Delsarte–Yudin bounds for 70 particles on the sphere S⁷ with the Coulomb repulsion 1/r

N = 70 classical particles lie on the unit sphere in ℝ⁸, and r is the chord between two. The energy E sums 1/r over all 2415 pairs, and E₀ is its minimum.

Bounds are rounded outwards (lower ones down, upper ones up). Gaps come from the printed bounds, and shares of the gap are rounded so that they add up.

With t = x·y = 1 − r²/2, a pair has f(t) = 1/(2 − 2t)^(1/2). The zonal polynomials of S⁷ are P₁ = t, P₂ = (8t² − 1)/7, P₃ = (10t³ − 3t)/7, P₄ = (40t⁴ − 20t² + 1)/21, P₅ = (56t⁵ − 40t³ + 5t)/21, … By the addition theorem, each structure factor S_k = 1 + (1/35) Σ_pairs P_k(t) is a sum of squares. For h = Σ c_k P_k,
E = 2450 c₀ − 35 h(1) + Σ_pairs (f − h) + 35 Σ_(k≥1) c_k S_k,
so E₀ ≥ 2450 c₀ − 35 h(1) if h ≤ f and c₁, c₂, … ≥ 0.

Where should h touch f? The uniform moments are ⟨t^j⟩ = 0, 1/8, 0, 3/80, 0, … If S₁ to S_m vanished, a particle's 69 partners would have Σ t^j = 70⟨t^j⟩ − 1 = −1, 31/4, −1, 13/8, −1, … up to j = m. Rule m, the Gauss or Radau quadrature for these sums, puts w partners at each root t of a polynomial. As f's derivatives are nonnegative, its Hermite interpolant there is an h ≤ f. Each has c_k ≥ 0, and proves E₀ ≥ 35 Σ w f. The last column is the rule's own 1 + Σ w P_(m+1)(t), which no real configuration can make negative. All entries are calculated from the unrounded t and w.
m | polynomial | t (w) | f(t) | lower bound | S_(m+1)
1 | 69t + 1 | −0.014 (69) | 0.7020 | 1695.4 | −8.8
2 | (t + 1)(272t − 27) | −1 (7.14), 0.099 (61.86) | 0.5000, 0.7451 | 1738.0 | −8.7
3 | 244t² + 28t − 27 | −0.395 (30.12), 0.280 (38.88) | 0.5987, 0.8334 | 1765.31 | −1.2
4 | (t + 1)(270t² + 2t − 27) | −1 (0.94), −0.320 (33.72), 0.313 (34.34) | 0.5000, 0.6155, 0.8528 | 1767.810 | 0.12
At m = 5, 130t³ + 140t² − 11t − 14 has a root outside (−1, 1). Rule 4 has S₆ = 3.6, S₇ = 0.0088, S₈ = 1.1, S₉ = 0.080, S₁₀ = 2.3, and nothing negative up to k = 18, so by duality those degrees add nothing.

For an explicit h of degree 4, round the nodes to −1, −0.3, −0.3, 0.3, 0.3 (doubled where h is tangent). Calculated unrounded and shown to 6 decimals, f's divided differences are
order 0: 0.5, 0.620174, 0.620174, 0.845154, 0.845154
order 1: 0.171677, 0.238528, 0.374968, 0.603682
order 2: 0.095502, 0.227399, 0.38119
order 3: 0.101459, 0.256319
order 4: 0.119123
h = 0.5 + 0.171677(t + 1) + 0.095502(t + 1)(t + 0.3) + 0.101459(t + 1)(t + 0.3)² + 0.119123(t + 1)(t + 0.3)²(t − 0.3)
= 0.706242 + 0.351899t + 0.282852t² + 0.256319t³ + 0.119123t⁴
= 0.746066 + 0.428795 P₁ + 0.299612 P₂ + 0.179423 P₃ + 0.06254 P₄.
Here f − h = (t + 1)(t + 0.3)²(t − 0.3)² f⁽⁵⁾(ξ)/120 ≥ 0, h(1) = 1.71644 and E₀ ≥ 1767.78.

The best of 1000 numerical descents has, numerically, 6 kinds of site (18 + 18 + 15 + 15 + 3 + 1), with t from −0.999 to 0.388. Its verified energy gives 1767.810 ≤ E₀ ≤ 1768.352. Random positions average 1817.41, so the correlation energy (the amount that the upper bound saves) is 49.06. Relative to the correlation energy, the gap is 149% at degree 1, 62% at 2, 6.2% at 3 and 1.1% at 4.

Of the remaining gap of 0.542, Σ (f − h) supplies 44.2% (all shares are uncertified, and from unrounded values). Here the trial's pairs are assigned to the relaxed optimum's nearest shell in t:
r | partners, relaxed | partners, trial | share of gap
1.173 | 34.3 | 34.03 | 30.5%
1.625 | 33.7 | 33.94 | 11.0%
2.000 | 0.94 | 1.03 | 2.7%
The S_k supply 55.8%. Forbidding P_k at degree 4 adds the last column to the relative gap. A 0 means zero within the solvers' tolerance.
k | c_k | relaxed S_k | trial S_k | share of gap | loss
1 | 0.429 | 0 | 3.7×10⁻⁷ | under 0.1% | 774%
2 | 0.302 | 0 | 0.0016 | 3.0% | 148%
3 | 0.181 | 0 | 0.0095 | 11.1% | 61%
4 | 0.0628 | 0 | 0.10 | 41.7% | 5.1%

No slack term can exceed the gap, so a ground state has every r ≥ 0.49 (by interval bounds on the last f − h; the trial's least is 1.107) and S₁ ≤ 0.542/(35c₁) ≤ 0.037, or |Σx| ≤ 1.7.